Nucleation of superconductivity at a surface in a stepped magnetic field

The linearized Ginzburg–Landau operator H = −∂²/∂x² + (−i∂/∂y − A(x))² + V(x) acts in the continuum half-plane, with ∂ψ/∂x = ½ψ at x = 0. The field B = A′ is 0.5 for 0 < x < 0.5 and 1 for x > 0.5, and A(0) = 0. V is −0.5 for 0 < x < 0.5, and otherwise 0. Enclose E, the bottom of the spectrum.

Bounds are rounded outwards (lower ones down, upper ones up), and the least values of G and the parabolas' minima are rounded down. Gaps come from the printed numbers.

Here A = ½x and x − 0.25 in turn. For ψ = e^(iky)f(x), the potential for f is (A − k)² + V, with lowest level E(k).

From above, take f = 6 + x − x² on 0 < x < 3, and 0 elsewhere.
x | ∫f² | ∫f′² | ∫Af² | ∫A²f²
0 to 0.5 | 1141/60 | 1/6 | 9251/3840 | 21701/53760
0.5 to 3 | 625/12 | 125/6 | 6875/128 | 125625/1792
The best k is ⟨A⟩ ≈ 0.7893, with energy 0.2954 + 0.9917 − 0.6230 + 0.1194 (the last from V and the boundary), so E ≤ 0.784.

At k = 0.7, for any continuous F, expanding ∫(f′ + Ff)² ≥ 0 bounds E(k) by the least of G = F′ − F² + (A − 0.7)² + V.
x | F | G | least
0 to 0.25 | −0.5 + 0.88x | 0.62 + 0.18x − 0.5244x² | 0.620
0.25 to 0.5 | −0.51 + 0.92x | 0.6499 + 0.2384x − 0.5964x² | 0.620
0.5 to 0.75 | −0.35 + 0.6x | 1.38 − 1.48x + 0.64x² | 0.630
0.75 to 1 | −0.44 + 0.72x | 1.4289 − 1.2664x + 0.4816x² | 0.644
1 to 1.25 | −0.48 + 0.76x | 1.4321 − 1.1704x + 0.4224x² | 0.629
1.25 to 1.5 | −0.48 + 0.76x | 1.4321 − 1.1704x + 0.4224x² | 0.621
1.5 to 1.75 | −0.48 + 0.76x | 1.4321 − 1.1704x + 0.4224x² | 0.626
1.75 to 2 | −0.41 + 0.72x | 1.4544 − 1.3096x + 0.4816x² | 0.637
above 2 | −0.97 + x | 0.9616 + 0.04x | 1.041
The boundary term has the right sign, as F(0) = −0.5 ≥ −0.5, so E(0.7) ≥ 0.620, against an uncertified estimate of 0.684.

Outside −2.5 ≤ k ≤ 2.75, |A − k| ≥ 2.5 for 0 ≤ x ≤ 0.5. Any zero of A − k then has 2.5 magnetic lengths of uniform field on each side. Cut out with Neumann ends, that oscillator starts above 0.98|B|, and the potential is higher everywhere else, so E(k) ≥ 0.98. In between, E(k) − k² is a minimum of functions linear in k, so it's concave and lies above its chords. Fine step potentials bound E(k) at each node:
k | E(k) ≥ | parabola below E back to the last node (rounded) | its minimum
−2.5 | 8.948 | – | –
0.3 | 0.770 | k² − 0.7207k + 0.8962 | 0.770 at 0.3
0.6 | 0.686 | k² − 1.1800k + 1.0340 | 0.685 at 0.59
0.7 | 0.683 | k² − 1.3300k + 1.1240 | 0.681 at 0.67
0.77 | 0.687 | k² − 1.4129k + 1.1820 | 0.682 at 0.706
1 | 0.731 | k² − 1.5787k + 1.3097 | 0.686 at 0.79
1.3 | 0.825 | k² − 1.9867k + 1.7177 | 0.731 at 1
1.8 | 0.954 | k² − 2.8420k + 2.8296 | 0.810 at 1.42
2.75 | 0.999 | k² − 4.5026k + 5.8187 | 0.750 at 2.25
The weakest stretch, 0.6 to 0.7, gives E ≥ 0.681.

Finite elements at k = 0.677 give E ≤ 0.683352. Adding nodes where the bound is weakest, with each E(k) bounded to five places:
nodes | weakest k | lower | gap/max abs(B) | seconds
2 | 0.88 | −2.5 | 3.2 | 0.4
4 | 0.42 | 0.39 | 0.29 | 0.6
7 | 0.61 | 0.6751 | 0.0083 | 1
11 | 0.68 | 0.68320 | 1.5e-4 | 2
12 | 0.68 | 0.683288 | 6.4e-5 | 2
With 12 nodes, the parabolas stay above the unrounded upper bound outside [0.66, 0.7], so any minimizing k lies there.

At k = 0.677, ⟨x⟩ ≈ 0.89, ⟨(A − k)²⟩ ≈ 0.292 and E″ ≈ 1.1, and the regions hold 0.2980 and 0.7020 of the state (uncertified). The band dips at least 0.316 below the bulk Landau level 1.